The saturation field of a spin-½ Heisenberg strip with two sites, three triangles and one square per cell

Each cell n ∈ ℤ has spins aₙ and bₙ of length ½ (ħ = 1), and

H = H₀ − h Sᶻ_total, with H₀ = Σₙ [−0.5 (aₙ·bₙ + bₙ·aₙ₊₁ + aₙ·aₙ₊₁ + bₙ·bₙ₊₁) + aₙ·aₙ₊₂].

Bracket h_sat, the least h at which the polarized state is a ground state.

Bounds and percentage ranges are rounded outwards (lower ends down, upper ends up), but values after ≈ are rounded to the nearest. Excesses come from the printed numbers.

The polarized state has ⟨H₀⟩ = −4 × 0.5 × 1/4 + 1/4 = −0.25 per cell. A magnon (one spin lowered by a step) of momentum k costs an eigenvalue of h + T, where the Hermitian matrix T has

T_aa = −0.5 cos k + cos 2k, T_bb = 1 − 0.5 cos k, T_ab = −0.25 (1 + e^(−ik)).

With u = cos k, det(h + T) = h² + 2u²h − uh − u³ + 2.25u² − 0.125u − 1.125. This is h(h + 1) at k = 0 and (h + 1.5)² at k = π. Over all k, the largest root in h occurs at k ≈ 0.454π. Below it a magnon lowers the energy, so h_sat ≥ h₁ ≈ 1.10101.

For each spin let ν = ½ − Sᶻ and β = S⁺. Then, summing the quadratic form over sites, H = const + β†(h + T)β + V, with

V = Σₙ [−0.5 [ν(aₙ)ν(bₙ) + ν(bₙ)ν(aₙ₊₁) + ν(aₙ)ν(aₙ₊₁) + ν(bₙ)ν(bₙ₊₁)] + ν(aₙ)ν(aₙ₊₂)].

Magnons attract through ν(aₙ)ν(bₙ), ν(bₙ)ν(aₙ₊₁), ν(aₙ)ν(aₙ₊₁) and ν(bₙ)ν(bₙ₊₁), so h₁ might not suffice.

N magnons that change H₀ by E prove h_sat ≥ −E/N. On Bloch sums of the magnon pairs a₁b₁, a₁a₂, a₁a₄ and a₁a₆ with momentum π, H₀ changes by [[0.5, −0.25, 0, 0], [−0.25, −1.5, 1, 0], [0, 1, 0, 1], [0, 0, 1, 0]], with lowest level at most −2.1272, so h_sat ≥ 1.0636, not yet above h₁. Each row below limits the span from the first magnon to the last, in sites ordered a₁, b₁, a₂, …, which cramps the larger N.

N | greatest span | states | momentum | mean span | h_sat ≥ | above h₁?
2 | 48 | 96 | π | 5.2 | 1.1414 | yes
3 | 24 | 552 | 0.56π | 14.6 | 1.0708 | no
4 | 16 | 1120 | 0 | 12.4 | 0.9247 | no
5 | 12 | 990 | 0 | 10.1 | 0.5903 | no
6 | 12 | 1584 | 0 | 10.1 | 0.4856 | no

The two magnons favour a₁a₂ (53%), a₁a₄ (23%) and a₁a₆ (10%), with the rest spread over other configurations.

From above, H is the sum of the translates of

K = −(1/4) (a₁·b₁ + a₂·b₂ + b₁·a₂ + b₂·a₃ + a₁·a₂ + a₂·a₃) + a₁·a₃ − (1/2) b₁·b₂ − h[(1/3) (aᶻ₁ + aᶻ₂ + aᶻ₃) + (1/2) (bᶻ₁ + bᶻ₂)],

whose polarized state lies below all its states with 1, 2, 3 and 4 magnons beyond h ≈ 2.275, 1.000, 0.627 and 0.457 respectively (no larger number needs more than the highest of these), so h_sat ≤ 2.275. Longer runs of sites, and added terms that cancel between translates, give these upper bounds:

best cluster tried of each length | equal shares | best terms added | excess over 1.1414 | time
a₁…a₃ | 2.275 | 1.307 | 15% | 0.07 s
a₁…b₃ | 2.238 | 1.306 | 14% | 0.09 s
b₁…b₄ | 2.182 | 1.304 | 14% | 0.1 s
a₁…b₄ | 1.335 | 1.304 | 14% | 0.3 s
a₁…a₅ | 1.548 | 1.233 | 8.0% | 3 s

So 1.1414 ≤ h_sat ≤ 1.233, which exceeds h₁ by 3.6 to 12.0%. The lower bound comes from the row with N = 2 and greatest span 48, and the upper from the row a₁…a₅, by separate certificates that are not printed.

With coupling g on aₙ·bₙ + bₙ·aₙ₊₁ + aₙ·aₙ₊₁ + bₙ·bₙ₊₁, and 2, 3 and 4 magnons kept within spans of only 32, 16 and 10 sites, which can understate or hide their binding:

g | h₁ | reached at | from 2 to 4 magnons | best upper bound on a₁…b₄
−0.25 | 1.5244 | k ≈ 0.479π | 1.5376 (N = 2) | 1.6396
−0.75 | 0.7346 | k ≈ 0.424π | 0.7825 (N = 2) | 0.9867
−1 | 0.4296 | k ≈ 0.387π | 0.4501 (N = 2) | 0.6827
−1.5 | 0.0340 | k ≈ 0.254π | no clear gain | 0.1007